Casimir bounds for Mn₁₆ as a polyhedron of 8 triangles, 2 quadrilaterals and 4 hexagons

Sites 1, 2, 4, 5, 8, 9, 13, 14 are Mn³⁺ (s = 2); sites 3, 6, 7, 10, 11, 12, 15, 16 are Mn²⁺ (s = 5/2). H = Σ J Sᵢ·Sⱼ over 28 bonds (model values, cm⁻¹):
J = 10 on the path 1–2–…–6, 1–6, 1–7, 2–10, 4–12, 5–16, 7–8, 8–9, 8–15, 9–10, 9–11, 11–13, 12–13, 13–14, 14–15, 14–16
J = 4 on 3–10, 3–12, 6–7, 6–16, 7–15, 10–11, 11–12, 15–16
Bound E₀, the lowest of its 6.6×10¹¹ energies, by splitting H into solvable pieces.

Bounds, including those in the coupled state's steps, are rounded outwards (lower ones down, upper ones up). Gaps, the slack and its shares come from the printed numbers.

If H is a sum of pieces, E₀ is at least the sum of their lowest eigenvalues. S(A) sums the spins on the sites A, so S(A)² = Σ s(s+1) + 2Σ Sᵢ·Sⱼ. Two such spins of sizes a and b, coupled to c (written a ⊗ b → c), have S(A)·S(B) = [c(c+1) − a(a+1) − b(b+1)]/2. Images are under the 16 symmetries generated by (3 10)(4 9)(5 8)(6 7)(11 12)(15 16), (1 2)(3 6)(4 5)(7 10)(8 9)(11 15)(12 16)(13 14) and (1 4)(2 5)(3 6)(7 12)(8 13)(9 14)(10 16)(11 15).

Minimizing each bond, E₀ ≥ −4×10×2×(2 + 1) − 16×10×2×(5/2 + 1) − 8×4×(5/2)×(5/2 + 1) = −1640. That would need S₃·S(2,4,10,12) = −2×7 − 2×8.75 = −31.5, below its minimum −25.

A star is a site with some of its neighbours. A linear program shares the couplings among stars:
  2 S₃·S(2,4,10,12) ≥ −2×(5/2)×(9 + 1) = −50 [8 images]
  5 S₁·S(2,6,7) ≥ −5×2×(7 + 1) = −80 [8 images]
  3 S₁·S(6,7) ≥ −3×2×(5 + 1) = −36 [8 images]
Pairs in several pieces get their full J: 2×5 = 10 on 1–2; 5 + 3 + 2 = 10 on 1–6; 2×2 = 4 on 3–10 (and pairs equivalent by symmetry). So E₀ ≥ −8×50 − 8×80 − 8×36 = −1328. No weights do better: ⟨Sᵢ·Sⱼ⟩ = −4 on 1–2; −6 on 1–6; −6.5 on 3–10 (and images) obeys all such inequalities at this energy. But it makes S(1,6,7)² = 23.5 + 2×(−2×6 − 6.5) = −13.5, below its minimum 0.

Adding triangles:
  5 S₁·S(2,6,7) ≥ −5×2×(7 + 1) = −80 [8 images]
  S₁·S(6,7) ≥ −2×(5 + 1) = −12 [8 images]
  2 S(1,6,7)² ≥ 0 [8 images]
Pairs in several pieces get their full J: 2×5 = 10 on 1–2; 5 + 4 + 1 = 10 on 1–6 (and pairs equivalent by symmetry). Subtract the squares' s(s+1) terms, 16×6 + 32×8.75 = 376. So E₀ ≥ −8×80 − 8×12 − 376 = −1112. Bicliques such as S(3,11)·S(10,12) gain nothing.

S(A)², S(B)² and S(A)·S(B) commute, so mixed pieces are solvable too, bonded or not:
  −2 S₁·S(2,3,10) + (2/3) S(2,3,10)² is least at 2 ⊗ 3 → 5: −2×6 + (2/3)×12 = −4 [8 images]
  7 S₁·S(2,6,7) + S(2,6,7)² is least at 2 ⊗ 7 → 5: 7×(−16) + 56 = −56 [8 images]
  (5/3) S₁·S(6,7) + (1/3) S(6,7)² is least at 2 ⊗ 5 → 3: (5/3)×(−12) + (1/3)×30 = −10 [8 images]
Pairs in several pieces get their full J: 2×7 − 2×2 = 10 on 1–2; 2 − 2 = 0 on 1–3; 7 + 5/3 + 4/3 = 10 on 1–6; 2 + 4/3 + 2/3 = 4 on 3–10 (and pairs equivalent by symmetry). Subtract the squares' s(s+1) terms, (40/3)×6 + 32×(35/4) = 360. So E₀ ≥ −8×4 − 8×56 − 8×10 − 360 = −920.

Any state's mean energy bounds E₀ from above. A collinear state with 2, 4, 6, 7, 9, 13, 15, 16 down frustrates 3–10, 3–12, 6–7, 6–16, 7–15, 10–11, 11–12, 15–16 and gives −16×50 − 4×40 + 8×25 = −760. In a coupled state Sᵢ acts as gᵢS(A) (projection theorem), with g = 1 at first. Joining A to B adds the energy K times the product S(A)·S(B), where K = Σ J gᵢgⱼ over the bonds between them:
  Align S(2,6,7) to 7: g = 2/7 for s = 2 and 5/14 for s = 5/2, inner bonds 4×6.25 = 25.
  Align S(8,10,11) to 7: g = 2/7 for s = 2 and 5/14 for s = 5/2, inner bonds 4×6.25 = 25.
  S(8,10,11) with S₉, 7 ⊗ 2 → 5: product (30 − 56 − 6)/2 = −16, K = 10×(2/7) + 2×10×(5/14) = 10, energy −160; g scales by (56 − 16)/30 = 4/3 and −1/3.
  S₁ with S(2,6,7), 2 ⊗ 7 → 5: product (30 − 6 − 56)/2 = −16, K = 10×(2/7) + 2×10×(5/14) = 10, energy −160; g scales by (6 − 16)/30 = −1/3 and 4/3.
  S(1,2,6,7) with S₄, 5 ⊗ 2 → 7: product (56 − 30 − 6)/2 = 10, K = 0, energy 0; g scales by (30 + 10)/56 = 5/7 and 2/7.
  S(8,9,10,11) with S₁₄, 5 ⊗ 2 → 7: product (56 − 30 − 6)/2 = 10, K = 0, energy 0; g scales by (30 + 10)/56 = 5/7 and 2/7.
  S(8,9,10,11,14) with S₁₅, 7 ⊗ 5/2 → 9/2: product (24.75 − 56 − 8.75)/2 = −20, K = 10×(40/147) + 10×(2/7) = 820/147, energy < −111.5646; g scales by (56 − 20)/24.75 = 16/11 and −5/11.
  S(8,9,10,11,14,15) with S₁₂, 9/2 ⊗ 5/2 → 7: product (56 − 24.75 − 8.75)/2 = 11.25, K = 4×(800/1617) = 3200/1617, energy 12000/539; g scales by (24.75 + 11.25)/56 = 9/14 and 5/14.
  S(8…12,14,15) with S₁₃, 7 ⊗ 2 → 5: product (30 − 56 − 6)/2 = −16, K = 10×(1200/3773) + 10×(5/14) + 10×(144/539) > 9.423535, energy < −150.7765; g scales by (56 − 16)/30 = 4/3 and −1/3.
  S₅ with S(8…15), 2 ⊗ 5 → 7: product (56 − 6 − 30)/2 = 10, K = 0, energy 0; g scales by (6 + 10)/56 = 2/7 and 5/7.
  S(5,8…15) with S₁₆, 7 ⊗ 5/2 → 9/2: product (24.75 − 56 − 8.75)/2 = −20, K = 10×(2/7) + 10×(960/3773) + 4×(−150/539) > 4.288364, energy < −85.7672; g scales by (56 − 20)/24.75 = 16/11 and −5/11.
  S₃ with S(5,8…16), 5/2 ⊗ 9/2 → 7: product (56 − 8.75 − 24.75)/2 = 11.25, K = 4×(128000/290521) + 4×(800/1617) < 3.741325, energy < 42.0900; g scales by (8.75 + 11.25)/56 = 5/14 and 9/14.
  S(1,2,4,6,7) with S(3,5,8…16), 7 ⊗ 7 → 0: product (0 − 56 − 56)/2 = −56, K > 5.362777, energy < −300.3155.
So E₀ ≤ 2×25 − 2×160 − 111.5646 + 12000/539 − 150.7765 − 85.7672 + 42.0900 − 300.3155 < −854.07, with S = 0.

method | certified E₀ | relative gap to −893.99
28 bonds | ≥ −1640.00 | 83%
+ 120 stars | ≥ −1328.00 | 49%
+ 8 triangles | ≥ −1112.00 | 24%
+ 2 bicliques | ≥ −1112.00 | 24%
24 pieces as above | ≥ −920.00 | 2.9%
SDP, ⟨O†O⟩ ≥ 0 for O linear in the spins (14 moments, <0.1 s) | ≥ −1119.32 | 25%
SDP, O quadratic (542 moments, 0.8 s) | ≥ −900.50 | 0.73%
collinear | ≤ −760.00 | 15%
coupled | ≤ −854.07 | 4.5%
matrix-product state (80 multiplets kept, S = 0, 4 s) | ≤ −893.99 | 0

Uncertified ⟨Sᵢ·Sⱼ⟩, averaged over images, in the matrix-product state (coupled state in brackets): −4.05 (−4.42) on 1–2, −5.64 (−5.35) on 1–6, 5.35 (5.58) on 3–10. The last split's slack, −893.99 + 920 = 26.01, divides among its pieces by how far their means in that state (from unrounded correlations) exceed their minima:
piece | mean | minimum | share with images
−2 S₁·S(2,3,10) + (2/3) S(2,3,10)² | −2.18 | −4 | 56%
7 S₁·S(2,6,7) + S(2,6,7)² | −55.16 | −56 | 26%
(5/3) S₁·S(6,7) + (1/3) S(6,7)² | −9.42 | −10 | 18%